Three lower bounds compared for a cosh-type well in two-dimensional hyperbolic space

(a) A particle in two-dimensional hyperbolic space of curvature −1 has H = −∇² + V with V = 2 cosh²r + 4 sech⁴r (ħ²/2m = 1), where r is the distance from a fixed point. E₀ is its lowest energy. Bound E₀ by a solvable potential, by a factorization and by Temple's inequality.
(b) As in (a), with V = 4 cosh²r + 4 sech⁴r.

Bounds are rounded outwards (lower ones down, upper ones up), and energy variances are rounded up. Gaps, percentages and ratios of misses come from the rounded numbers as printed.

(a) The ground state has no node, so work among radial states. Here ∇²ψ = ψ″ + ψ′ coth r, with weight sinh r. Put y = sech²r ∈ (0, 1], so that y′ = −2y tanh r, tanh²r = 1 − y and V = 2/y + 4y².

The Pöschl–Teller potential V₀ = −6y has levels eₙ = 1/4 − (3/2 − 2n)² for n < 3/4, and a continuum from 1/4. Since
  y(V − V₀ − 63/8) = 2 − 63y/8 + 6y² + 4y³ = 4y(y − 1/2)² + 10(y − 71/160)² + 79/2560 ≥ 0
min–max gives E₀ ≥ −2 + 63/8 = 47/8.

For real W(r), integrating ‖ψ′ + Wψ‖² by parts gives H = A†A + U, with A = d/dr + W and U = V + div W − W², where div W = W′ + W coth r. As A†A ≥ 0, E₀ ≥ inf U, and a number lies under U if the difference can be written with no negative term. With W = (a + by + ky²) tanh r, U = 2/y + a − a² + (a² − 2ab + a − b)y + (2ab − 2ak − b² + 3b − 3k + 4)y² + (2ak + b² − 2bk + 5k)y³ + (2bk − k²)y⁴ + k²y⁵, and inf U is largest near a = 3.80, b = −4.89 and k = 1.96. For W = (4 − 11y/2 + 5y²/2) tanh r,
  div W = 4 + 19y/2 − 24y² + 25y³/2 and W² = 16 − 60y + 377y²/4 − 311y³/4 + 135y⁴/4 − 25y⁵/4
  U = 2/y − 12 + 139y/2 − 457y²/4 + 361y³/4 − 135y⁴/4 + 25y⁵/4
  y(U − 59/8) = 2 − 155y/8 + 139y²/2 − 457y³/4 + 361y⁴/4 − 135y⁵/4 + 25y⁶/4 = (y − 3/10)²[(y − 4/5)²[(25/4)(y − 8/5)² + 187/16] + 8(y − 183/256)² + 11287/204800] + (1/16)(y − 71/100)² + 13/16000 ≥ 0
so E₀ ≥ 59/8 > 7.37.

Let E₁ be the next level in this sector. The Pöschl–Teller potential V₀ = −20y has levels eₙ = 1/4 − (7/2 − 2n)² for n < 7/4, and a continuum from 1/4. Since
  y(V − V₀ − 13) = 2 − 13y + 20y² + 4y³ = (y − 1/4)²(7/4 + 4y) + (81/4)(y − 11/36)² ≥ 0
min–max gives E₁ ≥ −2 + 13 = 11. If E₁ ≥ ρ, then (H − E₀)(H − ρ) ≥ 0, so a state of mean energy η < ρ and variance σ² gives Temple's bounds η − σ²/(ρ − η) ≤ E₀ ≤ η.

For ψ = (1 − y/2)φ with φ = (sech r)^(7/2), (H − 8)ψ = (2/y − 71/4 + 257y/8 − 111y²/8 − 2y³)φ. Averaging over the normalized φ², ⟨yⁿ⁺¹⟩/⟨yⁿ⟩ = (n + 3)/(n + 4), so ⟨1/y²⟩ = 3, ⟨1/y⟩ = 3/2, ⟨y⟩ = 3/4, ⟨y²⟩ = 3/5, ⟨y³⟩ = 1/2, ⟨y⁴⟩ = 3/7, ⟨y⁵⟩ = 3/8 and ⟨y⁶⟩ = 1/3. Then
  ‖ψ‖² = ⟨1 − y + y²/4⟩ = 1 − 3/4 + 3/20 = 2/5
  (ψ, (H − 8)ψ) = ⟨2/y − 75/4 + 41y − 479y²/16 + 79y³/16 + y⁴⟩ = 3 − 75/4 + 123/4 − 1437/80 + 79/32 + 3/7 = −73/1120
  ‖(H − 8)ψ‖² = ⟨4/y² − 71/y + 7097/16 − 19135y/16 + 97061y²/64 − 26255y³/32 + 4097y⁴/64 + 111y⁵/2 + 4y⁶⟩ = 12 − 213/2 + 7097/16 − 57405/64 + 291183/320 − 26255/64 + 12291/448 + 333/16 + 4/3 = 2357/1680
so η = 8 + (−73/1120)/(2/5) = 3511/448 and σ² = (2357/1680)/(2/5) − (73/448)² < 3.49. Thus E₀ ≥ 3511/448 − 3.49/(11 − 3511/448) > 6.73.

So 7.37 ≤ E₀ ≤ 7.84, a gap of 17% of the zero-point energy (2.84). Numerically (uncertified) E₀ ≈ 7.599. On the same scale the lower bounds 5.87, 7.37 and 6.73 miss it by 61%, 8.1% and 31%, and the upper by 8.5%. Here the factorization comes 0.869/0.229 ≈ 3.8 times closer than Temple's inequality.

(b) Put y = sech²r ∈ (0, 1], so that y′ = −2y tanh r, tanh²r = 1 − y and V = 4/y + 4y².

The Pöschl–Teller potential V₀ = −6y has levels eₙ = 1/4 − (3/2 − 2n)² for n < 3/4, and a continuum from 1/4. Since
  y(V − V₀ − 187/16) = 4 − 187y/16 + 6y² + 4y³ = (y − 5/8)²(7 + 4y) + 4(y − 9/16)² ≥ 0
min–max gives E₀ ≥ −2 + 187/16 = 155/16.

With W = (a + by + ky²) tanh r, U = 4/y + a − a² + (a² − 2ab + a − b)y + (2ab − 2ak − b² + 3b − 3k + 4)y² + (2ak + b² − 2bk + 5k)y³ + (2bk − k²)y⁴ + k²y⁵, and inf U is largest near a = 5.00, b = −5.51 and k = 2.10. For W = (5 − 11y/2 + 25y²/12) tanh r,
  div W = 5 + 21y/2 − 91y²/4 + 125y³/12 and W² = 25 − 80y + 1273y²/12 − 74y³ + 3925y⁴/144 − 625y⁵/144
  U = 4/y − 20 + 181y/2 − 749y²/6 + 1013y³/12 − 3925y⁴/144 + 625y⁵/144
  y(U − 219/20) = 4 − 619y/20 + 181y²/2 − 749y³/6 + 1013y⁴/12 − 3925y⁵/144 + 625y⁶/144 = (y − 2/5)²[(y − 4/5)²[(625/144)(y − 97/50)² + 1519/576] + 16(y − 1013/1152)² + 19027/332800] + (134689/842400)(y − 1202/1835)² ≥ 0
so E₀ ≥ 219/20 = 10.95.

The Pöschl–Teller potential V₀ = −20y has levels eₙ = 1/4 − (7/2 − 2n)² for n < 7/4, and a continuum from 1/4. Since
  y(V − V₀ − 37/2) = 4 − 37y/2 + 20y² + 4y³ = 4y(y − 1/2)² + 24(y − 13/32)² + 5/128 ≥ 0
min–max gives E₁ ≥ −2 + 37/2 = 33/2.

For ψ = (1 − y/2)φ with φ = sech⁴r, (H − 11)ψ = (4/y − 25 + 81y/2 − 17y² − 2y³)φ. Averaging over the normalized φ², ⟨yⁿ⁺¹⟩/⟨yⁿ⟩ = (2n + 7)/(2n + 9), so ⟨1/y²⟩ = 7/3, ⟨1/y⟩ = 7/5, ⟨y⟩ = 7/9, ⟨y²⟩ = 7/11, ⟨y³⟩ = 7/13, ⟨y⁴⟩ = 7/15, ⟨y⁵⟩ = 7/17 and ⟨y⁶⟩ = 7/19. Then
  ‖ψ‖² = ⟨1 − y + y²/4⟩ = 1 − 7/9 + 7/44 = 151/396
  (ψ, (H − 11)ψ) = ⟨4/y − 27 + 53y − 149y²/4 + 13y³/2 + y⁴⟩ = 28/5 − 27 + 371/9 − 1043/44 + 7/2 + 7/15 = 167/1980
  ‖(H − 11)ψ‖² = ⟨16/y² − 200/y + 949 − 2161y + 9897y²/4 − 1277y³ + 127y⁴ + 68y⁵ + 4y⁶⟩ = 112/3 − 280 + 949 − 15127/9 + 69279/44 − 8939/13 + 889/15 + 28 + 28/19 = 588461/489060
so η = 11 + (167/1980)/(151/396) = 8472/755 and σ² = (588461/489060)/(151/396) − (167/755)² < 3.11. Thus E₀ ≥ 8472/755 − 3.11/(33/2 − 8472/755) > 10.632.

So 10.950 ≤ E₀ ≤ 11.222, a gap of 7.7% of the zero-point energy (3.55). Numerically (uncertified) E₀ ≈ 11.1053. On the same scale the lower bounds 9.687, 10.950 and 10.632 miss it by 40%, 4.4% and 13%, and the upper by 3.3%. Here the factorization comes 0.4733/0.1553 ≈ 3.0 times closer than Temple's inequality.